Stark shift of methanesulfenyl chloride at 15 kV/cm

Treat methanesulfenyl chloride (SMILES CSCl) as a rigid rotor with principal axes a, b and c, ignoring nuclear spin. Its calculated dipole (B3LYP/def2-SVPD) is 2.04 D along the a axis and 0.98 D along the b axis. With no angular momentum about the field, a state is a function of the field's direction n = (x, y, z) in the frame (a, b, c). In GHz, with its rounded rotational constants, a coupling of 0.5034 per D·kV/cm and L = −i n×∇ on the unit sphere,

H = 16.9 L_x² + 4.38 L_y² + 3.56 L_z² − 15.4x − 7.4y.

Bound its lowest eigenvalue E, and how well 15 kV/cm orients the dipole. All claims are about this model, not about experiment.

Bounds, including derived ones and any figure marked "at least", are rounded outwards (lower ones down, upper ones up), and the field term's minimum is rounded down. Gaps and percentages come from the printed bounds.

The field term alone gives E ≥ −17.0857. To use the kinetic energy, take Barta's bound E ≥ min Hψ/ψ with ψ = exp(k·n). The linear part of this local energy is (7.94k_x − 15.4)x + (20.46k_y − 7.4)y, when k_z = 0, and the rest is −16.9(n×k)_x² − 4.38(n×k)_y² − 3.56(n×k)_z². Cancelling the linear part, with k ≈ (1.94, 0.362, 0), proves E ≥ −18.7, worse than before. The better choice k = (1, 0.26, 0) has

Hψ/ψ ≈ −7.46x − 2.08y − 0.241x² + 1.851xy − 3.56y² − 5.522z².

Add 5.53(x² + y² + z² − 1), which is zero, and complete the squares:

5.289(x + 0.175y − 0.7052)² + 1.808(y − 0.2143)² + 0.00756z² − 8.243.

Done in exact fractions, this gives E ≥ −8.25.

From above, k = (1.3, 0.3, 0) has |⟨n⟩| = coth 2|k| − 1/(2|k|) = 0.634904, with |k| = 1.33417, and energy (0.634904/1.33417)(3.97·1.3² + 10.23·0.3² − 15.4·1.3 − 7.4·0.3). Hence E ≤ −6.952.

For a convergent ladder, keep the spherical harmonics up to J, and within the rest replace the field term by its minimum, about −17.0857. That lowers H and leaves only shell J + 1 coupled; higher shells lie above 3.56(J + 2)(J + 3) − 17.0857. At J = 0 the coupled levels solve E = −15.4²/[3(−9.15 − E)] − 7.4²/[3(3.37 − E)], the rest of shell 1 lies at 4.19, and the bound is the least of all these.

J | lower | Ritz (upper) | gap/|E| | time
0 | −15 | 0 | 214% | 10 ms
1 | −7.9 | −6.2 | 24% | 5 ms
2 | −7.021 | −6.978 | 0.61% | 6 ms
3 | −7.00843 | −7.00791 | 0.0074% | 6 ms
4 | −7.0083301 | −7.0083273 | 4.0×10⁻⁵% | 8 ms
5 | −7.0083298 | −7.0083297 | 1.4×10⁻⁶% | 10 ms

So the exponentials miss E by 18% from below and 0.80% from above, and the ladder passes them at J = 1 and J = 2. Second-order perturbation theory, −(15.4²/7.94 + 7.4²/20.46)/3 = −10.85, is too low by at least 3.8. Harmonic libration about the field, with quanta 11.03 and 15.16, gives half their sum less 17.0857, or −3.991, too high by at least 3.0. Taken alone, the dipole along a gives [−6.4634, −6.4633] and the dipole along b gives [−0.86815, −0.86814]; their sum is too low by at least 0.32.

E is concave in the field, and its slope against the relative field is −√(15.4² + 7.4²)⟨cos⟩, for the angle between dipole and field. At 14.85 and 15.15 kV/cm it is at least −6.90265 and −7.11435, against at most −7.00832 midway. So (−6.90265 + 7.00832)/0.01 ≤ √(15.4² + 7.4²)⟨cos⟩ ≤ (−7.00832 + 7.11435)/0.01, and for methanesulfenyl chloride ⟨cos⟩ lies in [0.6184, 0.6206]. The last Ritz state has ⟨n⟩ = (0.617, 0.146, 0), uncertified, for a dipole along (0.901, 0.433, 0). The next eigenvalue of this H, 7.94 above E without a field, lies in [9.248647, 9.248648] by the last row's matrices, which is 16.2569 to 16.2570 above it.

Gaps and ratios use the printed bounds unless stated. Intermediate decimals and uncertified values are each rounded from full precision, but the libration estimate uses the printed ones. The comparisons with E use the table's best bounds, which are tighter than the worked exponentials'.